Counting the levels of He⁺ beside an antiproton under −0.0512 at R = 25

An electron in ℝ³ has H = −½Δ − 2/r_A + 1/r_B in atomic units, with A and B fixed 25 apart. How many states, not counting spin, lie below E = −0.0512?

Intervals for energies are rounded outwards (lower ends down, upper ends up). The percentage comes from the printed numbers.

The united atom, of charge 1, has n < 25/8 there, or 1 + 4 + 9 = 14 states. Separate atoms, each shifted by the other charge over R, have 1 + 4 + 9 + 16 = 30 on A under −57/625. The classical phase space holds 36.6. None of this is a proof.

With ξ = (r_A+r_B)/25, η = (r_B−r_A)/25 and axial angular momentum ±m, 2r_Ar_B(H + 0.0512) splits into
X = −∂(ξ²−1)∂ + m²/(ξ²−1) + 16(ξ²−1) − 25ξ and Y = −∂(1−η²)∂ + m²/(1−η²) + 16(1−η²) − 75η.
Its positive prefactor keeps the number of negative directions, so each pair of eigenvalues with αᵢ + βⱼ < 0 is one level under −0.0512, whose united-atom name has l = j+m and n = i+l+1. On Laguerre and Legendre series X and Y are diagonal plus squares. Dropping all squares gives αᵢ ≥ 8(2i+m+1) − m²/4 − 31.640625 and βⱼ ≥ l(l+1) − 75. Keeping the squares among the first N and L coefficients raises these floors, and setting the other coefficients to zero gives ceilings. That brackets the number of levels at each m:
N | L | m=0 | m=1 | m=2 | m=3 | m≥4 | states | time
0 | 0 | 0–46 | 0–36 | 0–24 | 0–18 | 0–19 | 0–240 | 1 ms
2 | 3 | 3–35 | 2–26 | 2–16 | 1–10 | 0–4 | 13–147 | 10 ms
3 | 5 | 6–26 | 5–17 | 3–9 | 1–4 | 0–1 | 24–88 | 10 ms
4 | 7 | 9–18 | 7–10 | 3–5 | 1 | 0 | 31–50 | 20 ms
5 | 9 | 11–14 | 7 | 4 | 1 | 0 | 35–38 | 20 ms
6 | 12 | 12 | 7 | 4 | 1 | 0 | 36 | 40 ms

Here are the eigenvalues, each certified to a unit in its last place, and the last β with which each α has a negative sum. All of them grow with m, so the first empty m ends the list.
m = 0: α = −19.45, −5.33, 12.65, 33.63, 57.19, 83.06, …; β = −61.03, −33.73, −8.51, 14.47, 35.01, …. −19.45 pairs up to 14.47 (1sσ to 4fσ); −5.33 pairs up to −8.51 (2sσ to 4dσ); 12.65 pairs up to −33.73 (3sσ, 4pσ); 33.63 pairs up to −33.73 (4sσ, 5pσ); 57.19 pairs up to −61.03 (5sσ).
m = 1: α = −13.5, 2.8, 22.3, 44.7, 69.4, …; β = −46.7, −20.4, 3.8, 25.6, …. −13.5 pairs up to 3.8 (2pπ to 4fπ); 2.8 pairs up to −20.4 (3pπ, 4dπ); 22.3 pairs up to −46.7 (4pπ); 44.7 pairs up to −46.7 (5pπ).
m = 2: α = −7.42, 10.79, 31.90, 55.55, …; β = −31.94, −6.58, 16.62, …. −7.42 pairs up to −6.58 (3dδ, 4fδ); 10.79 pairs up to −31.94 (4dδ); 31.90 pairs up to −31.94 (5dδ).
m = 3: α = −1.1, 18.8, …; β = −16.7, 7.8, …. −1.1 pairs up to −16.7 (4fφ).
m = 4: α = 5.3, …; β = −0.9, …. No sum is negative.
That makes exactly 12 + 2×(7 + 4 + 1) = 36 states.

Compared with the united atom, 14 levels have sunk below −0.0512. The last level in is 5dδ, in [−0.051247, −0.051246], and the first out is 5dπ, in [−0.048697, −0.048696]. Phase space was 1.7% too high.

At R = 12.5, X's last terms become 4(ξ²−1) − 12.5ξ, and Y's 4(1−η²) − 37.5η.
m = 0: α = −11.36, −4.65, 5.37, 17.87, 32.45, …; β = −28.56, −11.07, 4.69, 18.53, …. −11.36 pairs up to 4.69 (1sσ to 3dσ); −4.65 pairs up to −11.07 (2sσ, 3pσ); 5.37 pairs up to −11.07 (3sσ, 4pσ); 17.87 pairs up to −28.56 (4sσ).
m = 1: α = −9.3, −0.5, 10.9, 24.5, …; β = −19.2, −2.5, 12.5, …. −9.3 pairs up to −2.5 (2pπ, 3dπ); −0.5 pairs up to −2.5 (3pπ, 4dπ); 10.9 pairs up to −19.2 (4pπ).
m = 2: α = −6.95, 3.55, 16.25, …; β = −9.25, 6.80, 21.22, …. −6.95 pairs up to 6.80 (3dδ, 4fδ); 3.55 pairs up to −9.25 (4dδ).
m = 3: α = −4.4, 7.6, …; β = 1.4, 17.0, …. −4.4 pairs up to 1.4 (4fφ).
m = 4: α = −1.7, …; β = 12.8, …. No sum is negative.
That makes exactly 8 + 2×(5 + 3 + 1) = 26 states. From R = 25, the list loses 4fπ, 4fσ, 4dσ, 5dδ, 5pπ, 5pσ and 5sσ.

At R = 50, X's last terms become 64(ξ²−1) − 50ξ, and Y's 64(1−η²) − 150η.
m = 0: α = −36.3, −6.4, 27.5, 64.8, 105.2, 148.4, …; β = −127.2, −82.5, −40.3, −1.0, 35.4, 68.4, …. −36.3 pairs up to 35.4 (1sσ to 5gσ); −6.4 pairs up to −1.0 (2sσ to 5fσ); 27.5 pairs up to −40.3 (3sσ to 5dσ); 64.8 pairs up to −82.5 (4sσ, 5pσ); 105.2 pairs up to −127.2 (5sσ).
m = 1: α = −22.4, 9.6, 45.3, 84.2, 126.0, …; β = −104.0, −60.6, −19.8, 18.1, 52.9, …. −22.4 pairs up to 18.1 (2pπ to 5gπ); 9.6 pairs up to −19.8 (3pπ to 5fπ); 45.3 pairs up to −60.6 (4pπ, 5dπ); 84.2 pairs up to −104.0 (5pπ).
m = 2: α = −8.4, 25.6, 63.0, 103.4, …; β = −80.6, −38.4, 1.0, 37.5, …. −8.4 pairs up to 1.0 (3dδ to 5gδ); 25.6 pairs up to −38.4 (4dδ, 5fδ); 63.0 pairs up to −80.6 (5dδ).
m = 3: α = 5.7, 41.6, 80.6, …; β = −56.9, −15.9, 22.2, …. 5.7 pairs up to −15.9 (4fφ, 5gφ); 41.6 pairs up to −56.9 (5fφ).
m = 4: α = 19.9, 57.5, …; β = −32.8, 7.0, …. 19.9 pairs up to −32.8 (5gγ).
m = 5: α = 34.2, …; β = −8.2, …. No sum is negative.
That makes exactly 15 + 2×(10 + 6 + 3 + 1) = 55 states. From R = 25, the list gains 5gγ, 5gφ, 5gδ, 5gπ, 5gσ, 5fφ, 5fδ, 5fπ, 5fσ, 5dπ and 5dσ.